Lower bounds from spin-reflection positivity for an eight-site piece of the triangular lattice in the attractive Hubbard model

The sites, with one orbital each, lie on a triangular grid:

 1   2       3
   4   5   6
     7   8

The 12 nearest-neighbour bonds are 1–2, 4–5–6, 7–8, 1–4, 2–4, 2–5, 3–6, 4–7, 5–7, 5–8 and 6–8. The Hamiltonian is H = −t Σ hᵢⱼ + U Σ nᵢ↑nᵢ↓, where hᵢⱼ = Σσ (c†ᵢσ cⱼσ + h.c.) hops along a bond. Here t = 1 and U = −4, so energies are in units of t.

E(N) is the lowest energy of this finite lattice model with N electrons. We certify E(6) and its even neighbours.

Bounds are rounded outwards (lower ones down, upper ones up), unless marked ≈. Differences and percentages come from the printed numbers, and errors marked < are rounded up.

Every multiplet of 6 electrons has a state with three of each spin. Its amplitudes form a 56×56 matrix W, indexed by the up and down occupations a and b. H acts as L(W) = TW + WT + D∘W, where T is the one-body operator for three spinless fermions, ∘ multiplies entries and D(a, b) = −4a·b. So D is minus a Gram matrix.

Replacing a Hermitian W by |W| can't raise that term and changes no other, so some lowest state has W₀ ⪰ 0 (Lieb). If W ≻ 0 and L(W) ⪰ eW, then E(6) tr(W₀W) = tr(W₀L(W)) ≥ e tr(W₀W). This matrix form of Barta's bound needs only 56×56 factorizations for 3,136 amplitudes. The one-electron levels are −3.4153, −1.7112, −0.7034, 0.3016, 0.5690, 1.2165, 1.7885 and 1.9543. W = 1 has L(W) = 2T − 12, so the lowest three give e ≈ 2×(−5.8299) − 12 = −23.6598. The best determinant found gives −17.03976 and a converged Lanczos vector −18.15879. Errors below are measured from the latter, as shares of the correlation energy between the two, 1.11903.

The matrix exp(−βT) is a number-projected BCS state, and multiplying its entries by exp(−gD), a Gutzwiller factor, keeps it positive. With tr W² = 1 and δ = 10⁻⁷ added to the diagonal, the largest e and the Rayleigh quotient bracket E(6) (a dash is below −100):

β | g = 0 | g = 0.05 | g = 0.1 | g = 0.2 | g = 0.3
0.3 | [−19.4, −16.9] | [−19.9, −16.5] | [−20.4, −16.0] | [−21.2, −15.0] | [−21.8, −14.1]
0.5 | [−35, −17.59] | [−18.81, −17.57] | [−19.2, −17.30] | [−20.2, −16.3] | [−21.0, −15.2]
0.7 | [−88, −17.51] | [−25.3, −17.81] | [−18.60, −17.81] | [−19.6, −17.1] | [−20.5, −15.9]
1.5 | [–, −16.7] | [−47, −17.50] | [−25.3, −17.93] | [−20.1, −17.89] | [−20.0, −16.9]
3 | [–, −16.3] | [−58, −17.18] | [−38, −17.70] | [−30, −17.87] | [−27.1, −17.1]
10 | [–, −16.2] | [–, −17.0] | [–, −17.63] | [−68, −17.83] | [−56, −17.1]

The best lower bound here, at β = 0.7 and g = 0.1, errs by 39%, and the best upper bound, at β = 1.5 and g = 0.1, by 20%. The latter state's own lower bound is worse than that of W = 1. Lanczos vectors grown from W = 1 needn't be positive, so δ is tuned for their lower bounds.

steps | least eigenvalue of W | δ | E(6) ≥ | error | E(6) ≤ | error
4 | −0.02 | 0.1 | −19.21 | 94% | −17.587 | 51%
8 | −0.002 | 0.03 | −19.23 | 96% | −18.123 | 3.2%
12 | 3×10⁻⁴ | 0.01 | −18.55 | 35% | −18.1572 | 0.14%
16 | 9×10⁻⁴ | 0.001 | −18.36 | 18% | −18.15850 | 0.026%
24 | 8×10⁻⁴ | 10⁻⁴ | −18.171 | 1.1% | −18.15879 | <0.0009%

After 69 Lanczos steps, W's eigenvalues begin 0.816, 0.367, 0.238, 0.199 and 0.166. With δ = 10⁻⁷ it proves −18.15880 ≤ E(6) ≤ −18.15879, in 0.04 s. Other sectors go the same way.

N | size of W | free electrons | E(N) ≥ | E(N) ≤ | E(N) − E(N − 2)
2 | 8 | −6.8306 | −7.9662 | −7.9661 | –
4 | 28 | −10.2530 | −13.6104 | −13.6103 | [−5.6443, −5.6441]
6 | 56 | −11.6598 | −18.1588 | −18.1587 | [−4.5485, −4.5483]
8 | 70 | −11.0566 | −21.7794 | −21.7793 | [−3.6207, −3.6205]
10 | 56 | −9.9186 | −25.0317 | −25.0316 | [−3.2524, −3.2522]

So at N = 6 the next pair costs 0.9276 to 0.9280 more than the last, against 2.0100 for free electrons.